Stark shift of singlet FGeBr at 20 kV/cm

Treat singlet FGeBr as a rigid rotor with principal axes a, b and c, ignoring nuclear spin. Its calculated dipole (B3LYP/def2-TZVPPD) is 1.09 D along the a axis and 2.11 D along the b axis. With no angular momentum about the field, a state is a function of the field's direction n = (x, y, z) in the frame (a, b, c). In GHz, with its rounded rotational constants, a coupling of 0.5034 per D·kV/cm and L = −i n×∇ on the unit sphere,

H = 12.1 L_x² + 1.93 L_y² + 1.67 L_z² − 11x − 21.2y.

Bound its lowest eigenvalue E, and how well 20 kV/cm orients the dipole. All claims are about this model, not about experiment.

Bounds, including derived ones and any figure marked "at least", are rounded outwards (lower ones down, upper ones up), and the field term's minimum is rounded down. Gaps and percentages come from the printed bounds.

The field term alone gives E ≥ −23.8839. To use the kinetic energy, take Barta's bound E ≥ min Hψ/ψ with ψ = exp(k·n). The linear part of this local energy is (3.6k_x − 11)x + (13.77k_y − 21.2)y, when k_z = 0, and the rest is −12.1(n×k)_x² − 1.93(n×k)_y² − 1.67(n×k)_z². Cancelling the linear part, with k ≈ (3.06, 1.54, 0), proves E ≥ −46.7, worse than before. The better choice k = (0.8, 0.8, 0) has

Hψ/ψ ≈ −8.12x − 10.184y − 1.069x² + 2.138xy − 1.069y² − 8.979z².

Add 8.98(x² + y² + z² − 1), which is zero, and complete the squares:

7.911(x + 0.1351y − 0.5132)² + 7.767(y − 0.585)² + 0.0008z² − 13.721.

Done in exact fractions, this gives E ≥ −13.73.

From above, k = (1.2, 1.1, 0) has |⟨n⟩| = coth 2|k| − 1/(2|k|) = 0.695829, with |k| = 1.62788, and energy (0.695829/1.62788)(1.8·1.2² + 6.885·1.1² − 11·1.2 − 21.2·1.1). Hence E ≤ −10.94.

For a convergent ladder, keep the spherical harmonics up to J, and within the rest replace the field term by its minimum, about −23.8839. That lowers H and leaves only shell J + 1 coupled; higher shells lie above 1.67(J + 2)(J + 3) − 23.8839. At J = 0 the coupled levels solve E = −11²/[3(−20.28 − E)] − 21.2²/[3(−10.11 − E)], the rest of shell 1 lies at −9.85, and the bound is the least of all these.

J | lower | Ritz (upper) | gap/|E| | time
0 | −24 | 0 | 215% | 4 ms
1 | −16.3 | −9.5 | 61% | 5 ms
2 | −11.41 | −11.00 | 3.7% | 8 ms
3 | −11.159 | −11.144 | 0.13% | 5 ms
4 | −11.15175 | −11.15139 | 0.0032% | 6 ms
5 | −11.151639 | −11.151633 | 5.4×10⁻⁵% | 7 ms
6 | −11.151638 | −11.151637 | 9.0×10⁻⁶% | 10 ms

So the exponentials miss E by 23% from below and 1.9% from above, and the ladder passes them at J = 2 and J = 2. Second-order perturbation theory, −(11²/3.6 + 21.2²/13.77)/3 = −22.1, is too low by at least 10. Harmonic libration about the field, with quanta 8.932 and 21.79, gives half their sum less 23.8839, or −8.52, too high by at least 2.6. Taken alone, the dipole along a gives [−5.6507, −5.6506] and the dipole along b gives [−8.1111, −8.1110]; their sum is too low by at least 2.6.

E is concave in the field, and its slope against the relative field is −√(11² + 21.2²)⟨cos⟩, for the angle between dipole and field. At 19.8 and 20.2 kV/cm it is at least −10.9932 and −11.3105, against at most −11.15163 midway. So (−10.9932 + 11.15163)/0.01 ≤ √(11² + 21.2²)⟨cos⟩ ≤ (−11.15163 + 11.3105)/0.01, and for singlet FGeBr ⟨cos⟩ lies in [0.6633, 0.6652]. The last Ritz state has ⟨n⟩ = (0.495, 0.491, 0), uncertified, for a dipole along (0.461, 0.888, 0). The next eigenvalue of this H, 3.6 above E without a field, lies in [−2.486649, −2.486647] by the last row's matrices, which is 8.66498 to 8.66500 above it.

Gaps and ratios use the printed bounds unless stated. Intermediate decimals and uncertified values are each rounded from full precision. The comparisons with E use the table's best bounds, which are tighter than the worked exponentials'.